Ising model on the spinel cation lattice, with J₁, J₂ and J₅′

The infinite spinel cation lattice has sites (1,1,−3), (3,−1,−1) of type A and (0,0,0), (2,2,0), (2,0,2), (0,2,2) of type B, repeated with periods (4,4,0), (4,0,4) and (0,4,4), with metric R² = x² + y² + z². Each site has a spin σ = ±1, and H = Σ J σᵢσⱼ, counting each pair once, with couplings labelled by symmetry class.

class | R² | example | pairs per site
1 | 8 | (0,0,0) to (2,2,0), B–B | 2
2 | 11 | (−3,1,1) to (0,0,0), A–B | 4
5′ | 27 | (3,3,3) to (0,0,0), A–B, Δz = ±3 | 4/3

Bound the ground-state energy per site, E₀, for (J₁, J₂, J₅′) = (3, 1, 1), (3, −2, −1) and (3, 2, −2).

With spatial averages C = ⟨σᵢσⱼ⟩, the energy per site is E = 2J₁C₁ + 4J₂C₂ + (4/3)J₅′C₅′. An inequality that holds in every state of a small cluster can be averaged over all the cluster's symmetry images. That makes it a linear constraint on these moments in any configuration, periodic or not. Below, a, b, c, … are the values on a cluster's sites, in order, and brackets give the classes of their pairs. Each step adds a constraint that the last optimum violates, and minimizes E again. The steps were picked from a wider search, with the final certificate known.

For (3, 1, 1), E = 6C₁ + 4C₂ + (4/3)C₅′. Term by term, E ≥ −34/3 at the moments (C₁, C₂, C₅′) = (−1, −1, −1).
On the triangle a (0,0,0), b (−3,1,1), c (0,2,2) [ac in class 1; ab, bc in 2], ⟨(a+b+c)²⟩ = 3 + 2C₁ + 4C₂ ≥ 1, as the sum is odd, so L₁ = 1 + C₁ + 2C₂ ≥ 0. It was −2 at the last optimum; now linear programming gives E ≥ −22/3 at (−1, 0, −1).
On the equilateral triangle a (0,0,0), b (2,2,0), c (2,0,2) [all pairs in class 1], (a+b+c)² ≥ 1 gives L₂ = 1 + 3C₁ ≥ 0. It was −2; now E ≥ −14/3 at (−1/3, −1/3, −1).
On (0,0,0), (2,2,0), (−1,−1,3) [ab in 1; ac in 2; bc in 5′], (a+b+c)² ≥ 1 gives L₃ = 1 + C₁ + C₂ + C₅′ ≥ 0. It was −2/3; now E ≥ −34/9 at (−1/3, −1/3, −1/3).
On a (3,−1,−1), b (0,0,0), c (2,2,0), d (2,0,2), e (0,2,2) [bc, bd, be, cd, ce, de in 1; ab, ac, ad in 2; ae in 5′], ⟨(a+b+c+d+e)²⟩ = 5 + 12C₁ + 6C₂ + 2C₅′ ≥ 1, so L₄ = 2 + 6C₁ + 3C₂ + C₅′ ≥ 0. It was −4/3; now E ≥ −8/3 at (0, −1/2, −1/2).
The certificate is E + 8/3 = (1/2)L₁ + (1/2)L₃ + (5/6)L₄, in which no term is negative. From above, a search of periodic cells suggests σ = −1 only where x − y + z ≡ 0 mod 8 (6-site cell). Per cell 6 of 12, 18 of 24 and 6 of 8 pairs are antiparallel, which matches the optimum, so E₀ = −8/3.
Relative to the ordering energy (a uniformly random configuration’s energy minus this one’s), 8/3, the gap went 325%, 175%, 75%, 42%, 0, and dropping one constraint reopens it to 15% (L₁), 8.3% (L₃) or 42% (L₄). For general couplings the multipliers are (5J₂ − J₁ − J₅′)/2 on L₁, (J₂ + 3J₅′ − J₁)/2 on L₃ and (3J₁ − 3J₂ − J₅′)/6 on L₄. Varying J₅′ alone, the proof holds for 2/3 ≤ J₅′ ≤ 2.

For (3, −2, −1), E = 6C₁ − 8C₂ − (4/3)C₅′. With L₁ to L₄, E ≥ −34/3 at (−1/3, 1, 1).
On the sites of L₁, (a−b+c)² ≥ 1 gives L₅ = 1 + C₁ − 2C₂ ≥ 0. It was −4/3; now E ≥ −6 at (−1/3, 1/3, 1).
On the sites of L₃, (a+b−c)² ≥ 1 gives L₆ = 1 + C₁ − C₂ − C₅′ ≥ 0. It was −2/3; now E ≥ −46/9 at (−1/3, 1/3, 1/3).
On the sites of L₄, ⟨(b+c+d+e−a)²⟩ = 5 + 12C₁ − 6C₂ − 2C₅′ ≥ 1, so L₇ = 2 + 6C₁ − 3C₂ − C₅′ ≥ 0. It was −4/3; now E ≥ −14/3 at (0, 1/2, 1/2).
The certificate is E + 14/3 = 3L₅ + L₆ + (1/3)L₇. Take σ = +1 only where x − y + z ≡ 4 mod 8 (6-site cell). Per cell 6 of 12, 6 of 24 and 2 of 8 pairs are antiparallel, which matches the optimum, so E₀ = −14/3.
Relative to the ordering energy, 14/3, the gap went 143%, 29%, 9.5%, 0, and dropping one constraint reopens it to 51% (L₅), 9.5% (L₆) or 9.5% (L₇). As C₁ = −(1/4)L₅ − (1/4)L₆ + (1/4)L₇, any configuration within ε of E₀ has −(1/4)ε ≤ C₁ ≤ (3/4)ε.

For (3, 2, −2), E = 6C₁ + 8C₂ − (8/3)C₅′. With L₁ to L₇, E ≥ −22/3 at (−1/3, −1/3, 1).
On (0,0,0), (5,1,1), (3,3,3) [bc in a further class 3, with R² = 12; ab in a further class 5, with R² = 27; ac in 5′], (b+c−a)² ≥ 1 gives 1 − C₅′ + C₃ − C₅ ≥ 0. On (3,−1,−1), (0,0,0), (3,3,3) [ab in 2; bc in 5′; ac in a further class 6, with R² = 32], (a+b−c)² ≥ 1 gives 1 + C₂ − C₅′ − C₆ ≥ 0. On a (3,−1,−1), b (0,0,0), c (2,2,0), d (1,−3,1), e (2,0,2) [bc, be, ce in 1; ab, ac, ae, bd, de in 2; ad in 3; cd in 5], ⟨(a+b+c+d+e)²⟩ = 5 + 6C₁ + 10C₂ + 2C₃ + 2C₅ ≥ 1, so 2 + 3C₁ + 5C₂ + C₃ + C₅ ≥ 0. On the centred tetrahedron a (5,−3,−3), b (1,1,−3), c (3,−1,−1), d (1,−3,1), e (5,1,1) [ac, bc, cd, ce in 3; ab, ad, ae, bd, be, de in 6], ⟨(a+b−c+d+e)²⟩ = 5 − 8C₃ + 12C₆ ≥ 1, so 1 − 2C₃ + 3C₆ ≥ 0. Adding these four with weights 1, 3, 1 and 1 cancels C₃, C₅ and C₆ and leaves L₈ = 7 + 3C₁ + 8C₂ − 4C₅′ ≥ 0. It was −2/3; now E ≥ −34/5 at (−1/3, −3/10, 9/10).
On a cluster of 18 sites, optimized weights (not listed), checked on all 2¹⁸ states, give L₉ = 19 + 25C₁ + 30C₂ − 2C₅′ ≥ 0. It was −2/15; now E ≥ −2584/381 at (−42/127, −151/508, 461/508).
On (0,0,0), (5,1,1), (3,3,3) [bc in 3; ab in 5; ac in 5′], (b+c−a)² ≥ 1 gives 1 − C₅′ + C₃ − C₅ ≥ 0. On (3,−1,−1), (0,0,0), (3,3,3) [ab in 2; bc in 5′; ac in 6], (a+b−c)² ≥ 1 gives 1 + C₂ − C₅′ − C₆ ≥ 0. On a (0,0,0), b (2,2,0), c (−3,1,1), d (2,0,2), e (0,2,2) [ab, ad, ae, bd, be, de in 1; ac, ce in 2; bc, cd in 5], ⟨(a+b+c+d+e)²⟩ = 5 + 12C₁ + 4C₂ + 4C₅ ≥ 1, so 1 + 3C₁ + C₂ + C₅ ≥ 0. On the centred tetrahedron a (5,−3,−3), b (1,1,−3), c (3,−1,−1), d (1,−3,1), e (5,1,1) [ac, bc, cd, ce in 3; ab, ad, ae, bd, be, de in 6], ⟨(a+b−c+d+e)²⟩ = 5 − 8C₃ + 12C₆ ≥ 1, so 1 − 2C₃ + 3C₆ ≥ 0. Adding these four with weights 2, 3, 2 and 1 cancels C₃, C₅ and C₆ and leaves L₁₀ = 8 + 6C₁ + 5C₂ − 5C₅′ ≥ 0. It was −1/127; now E ≥ −895/132 at (−29/88, −105/352, 29/32).
The certificate is E + 895/132 = (79/264)L₈ + (13/88)L₉ + (31/132)L₁₀. Take σ = −1 only at (3,3,−5), (1,1,−3), (−2,0,−2), (6,0,−2), (0,6,−2), (3,−1,−1), (0,−8,0), (−2,−2,0), (8,0,0), (2,2,0), (4,4,0), (6,6,0), (2,10,0), (1,−3,1), (1,13,1), (0,−6,2), (4,−2,2), (−6,0,2), (0,2,2), (−2,4,2), (−1,−1,3), (3,3,3), (4,0,4), (1,1,5), (0,0,8), with periods (4,4,8), (−4,8,4), (8,8,−8) (54-site cell). Per cell 70 of 108, 134 of 216 and 6 of 72 pairs are antiparallel, and the moments are (−8/27, −13/54, 5/6), so −895/132 ≤ E₀ ≤ −160/27. The gap, (79/264)·(23/27) + (13/88)·(73/27) + (31/132)·(23/27) = 1015/1188, comes from L₈ = 23/27, L₉ = 73/27 and L₁₀ = 23/27. The search did not close it.
Relative to the ordering energy, 160/27, the gap went 24%, 15%, 14%, 14%, and dropping one constraint widens it to 17% (L₈) or 15% (L₉). Dropping another loses only 0.031% (L₁₀) of that energy. The simpler choice of σ = −1 only at (2,0,−6), (1,1,−3), (−2,0,−2), (6,0,−2), (2,4,−2), (3,−1,−1), (2,−6,0), (−2,−2,0), (0,0,0), (8,0,0), (−6,2,0), (4,4,0), (−2,6,0), (0,8,0), (5,1,1), (4,−2,2), (0,2,2), (−5,3,3), (3,3,3), (1,1,5), (−2,0,6), with periods (8,−4,4), (4,8,−4), (−4,4,8) (42-site cell) has moments (−2/7, −2/7, 9/14), so the certificate's nonzero terms are L₈ = 9/7, L₉ = 2 and L₁₀ = 23/14, and it lies (79/264)·(9/7) + (13/88)·2 + (31/132)·(23/14) = 985/924 above the lower bound.

The searches whose results were kept took 2 s.